Slowest relaxation of a stirred mixture of 4 species

N particles react by
2A ⇌ A + B, k = 1 forward, 1 back
2A ⇌ 2B, k = 2 forward, 2 back
A + B ⇌ 2B, k = 1 forward, 1 back
A + C ⇌ B + C, k = 1 forward, 1 back
A + D ⇌ B + D, k = 1 forward, 1 back
A + D ⇌ 2C, k = 6 forward, 2 back
B + D ⇌ 2C, k = 6 forward, 2 back
at rates k·nn′/N, or k·n(n − 1)/N for like reactants. Bound the master equation's least nonzero decay rate Δ, over all compositions, as N → ∞.

All bounds are rounded outwards (lower ones down, upper ones up).

Write dp/dt = −Hp/N. Detailed balance holds at A:B:C:D = 3:3:3:1, so H is similar to a sum of positive terms hᵢⱼ, one for each pair of particles. It conserves n(C) + 2n(D). Two particles: H = [[6,−1,−4], [−2,2,−2], [−4,−1,6]] on AA,AB,BB; H = [[1,−1], [−1,1]] on AC,BC; H = [[7,−1,−4], [−1,7,−4], [−6,−6,8]] on AD,BD,CC; and H = 0 on any other pair. So a pair term has norm 14.

Upper bounds. The fractions obey a′ = −5a² − ac − 7ad + 5b² + bc + bd + 2c², b′ = 5a² + ac + ad − 5b² − bc − 7bd + 2c², c′ = 12ad + 12bd − 8c², d′ = −6ad − 6bd + 4c². Near an equilibrium, linear observables are eigenfunctions up to an error of order 1/√N, so each nonzero eigenvalue x of the linearized dynamics is at least Δ. Among the species present, its matrix is minus the Jacobian. For absent species it is instead minus the rate matrix of one such particle in that background, which counts as lost when a reaction leaves two of them. A search for equilibria with low x gave these examples. By composition A:B:C:D,
0:0:0:1 has [[7,−1,0,0], [−1,7,0,0], [0,0,0,0], [0,0,0,0]], x²(x − 6)(x − 8) = 0, so Δ ≤ 6.
1:1:0:0 has [[5,−5,0,0], [−5,5,0,0], [0,0,0,0], [0,0,0,6]], x²(x − 6)(x − 10) = 0, so Δ ≤ 6.
3:3:12:16 has [[77,−29,−24,9], [−29,77,−24,9], [−96,−96,96,−36], [48,48,−48,18]]/17, x²(17x − 106)(17x − 162) = 0, so Δ ≤ 106/17.
3:3:3:1 has [[20,−17,−6,9], [−17,20,−6,9], [−6,−6,24,−36], [3,3,−12,18]]/5, x²(5x − 37)(x − 9) = 0, so Δ ≤ 37/5.
3:3:6:4 has [[32,−20,−12,9], [−20,32,−12,9], [−24,−24,48,−36], [12,12,−24,18]]/8, x²(2x − 13)(4x − 39) = 0, so Δ ≤ 13/2.

Lower bounds. H² sums products of pair terms that coincide (≥ 0), share one particle (T) or are disjoint (R ≥ 0). If T + tR ≥ κH for n particles and some fixed t, averaging over the n-subsets of N particles gives T + tR(n − 3)/(N − 3) ≥ κH(N − 2)/(n − 2). For large N the left side is at most H², so Δ ≥ κ/(n − 2). For n = 3, κ is the least generalized eigenvalue away from the zero mode. On the classes of connected states on which H acts:
AAA,AAB,ABB,BBB: H = [[18,−2,−4,0], [−6,10,−4,−12], [−12,−4,10,−6], [0,−4,−2,18]], T = [[222,−32,−58,48], [−96,106,−16,−174], [−174,−16,106,−96], [48,−58,−32,222]], (κ − 8)(κ − 10)(κ − 15) = 0, κ = 8
AAC,ABC,BBC: H = [[8,−2,−4], [−4,4,−4], [−4,−2,8]], T = [[30,−10,−10], [−20,20,−20], [−10,−10,30]], (3κ − 10)(κ − 5) = 0, κ = 10/3
AAD,ABD,ACC,BBD,BCC: H = [[20,−2,−4,−4,0], [−4,16,−4,−4,−4], [−12,−6,10,0,−2], [−4,−2,0,20,−4], [0,−6,−2,−12,10]], T = [[270,−46,−56,−106,32], [−92,164,−24,−92,−24], [−168,−36,60,96,−12], [−106,−46,32,270,−56], [96,−36,−12,−168,60]], (κ − 6)(5κ − 64)(5κ² − 86κ + 80) = 0, κ = (43 − 3√161)/5
ACD,BCD,CCC: H = [[8,−2,−12], [−2,8,−12], [−6,−6,24]], T = [[64,32,−192], [32,64,−192], [−96,−96,384]], (5κ − 16)(κ − 16) = 0, κ = 16/5
ADD,BDD,CCD: H = [[14,−2,−4], [−2,14,−4], [−12,−12,8]], T = [[100,−28,−24], [−28,100,−24], [−72,−72,48]], (κ − 6)(κ − 8) = 0, κ = 6
So Δ ≥ 0.986.
For n = 4, t = 1, κ is the least generalized eigenvalue away from the zero mode. On the worst classes of connected states on which H acts:
AAAD,AABD,AACC,ABBD,ABCC,BBBD,BBCC: H = [[39,−3,−4,−4,0,0,0], [−9,31,−4,−6,−4,−12,0], [−18,−6,18,0,−3,0,−4], [−12,−6,0,31,−4,−9,−4], [0,−12,−6,−12,14,0,−6], [0,−4,0,−3,0,39,−4], [0,0,−4,−6,−3,−18,18]], T + R = [[1284,−164,−160,−216,40,72,32], [−492,852,−80,−256,−88,−648,112], [−720,−120,280,168,−52,144,−80], [−648,−256,112,852,−88,−492,−80], [360,−264,−104,−264,200,360,−104], [72,−216,32,−164,40,1284,−160], [144,168,−80,−120,−52,−720,280]], (κ − 12)(3κ − 88)(49κ² − 2062κ + 14616)(109κ² − 5464κ + 49744) = 0, κ = 9.023
AACD,ABCD,ACCC,BBCD,BCCC: H = [[22,−3,−12,−4,0], [−6,18,−12,−6,−12], [−12,−6,27,0,−3], [−4,−3,0,22,−12], [0,−6,−3,−12,27]], T + R = [[456,−40,−384,−112,120], [−80,344,−264,−80,−264], [−384,−132,612,120,−84], [−112,−40,120,456,−384], [120,−132,−84,−384,612]], (3κ − 53)(κ − 22)(53κ² − 1920κ + 11776) = 0, κ = 7.822
AADD,ABDD,ACCD,BBDD,BCCD,CCCC: H = [[34,−3,−4,−4,0,0], [−6,30,−4,−6,−4,0], [−24,−12,17,0,−3,−24], [−4,−3,0,34,−4,0], [0,−12,−3,−24,17,−24], [0,0,−6,0,−6,48]], T + R = [[936,−148,−136,−208,40,96], [−296,728,−96,−296,−96,192], [−816,−288,396,240,84,−1152], [−208,−148,40,936,−136,96], [240,−288,84,−816,396,−1152], [144,144,−288,144,−288,1920]], (κ − 16)(9κ − 256)(κ − 42)(83κ² − 3286κ + 21384) = 0, κ = 8.210
ACDD,BCDD,CCCD: H = [[15,−3,−12], [−3,15,−12], [−12,−12,24]], T + R = [[228,36,−264], [36,228,−264], [−264,−264,528]], (3κ − 32)(κ − 22) = 0, κ = 32/3
So Δ ≥ 3.91.

Lower bounds on Δ as n grows. Knabe's version uses only the n-particle gap ε and the pair term's norm, and the other columns are κ/(n − 2):
n | largest matrix | gap ε of H ≥ | Knabe (ε − 14)/(n − 2) | t = 0 | t = 1 | t = 100 | seconds
3 | 5 | 8 | none | 0.986 | 0.986 | 0.986 | 0.06
4 | 7 | 15.69 | 0.845 | 2.99 | 3.91 | 16/3 | 0.06
5 | 9 | 22 | 8/3 | 3.88 | 4.75 | 5.80 | 0.09
7 | 15 | 34.61 | 4.122 | 4.57 | 5.34 | 6 | 0.1
10 | 26 | 53.39 | 4.92 | 5.05 | 5.68 | 6 | 0.2
15 | 51 | 84.59 | 5.43 | 5.42 | 5.89 | 6 | 0.5
25 | 126 | 146.9 | 5.77 | 5.71 | 6 | 6 | 7

So Δ = 6 exactly. A worst state (uncertified) at n = 25, t = 100 has mean composition 48:48:<1:4%, against 50:50:0:0% for the nearest tied best equilibrium above.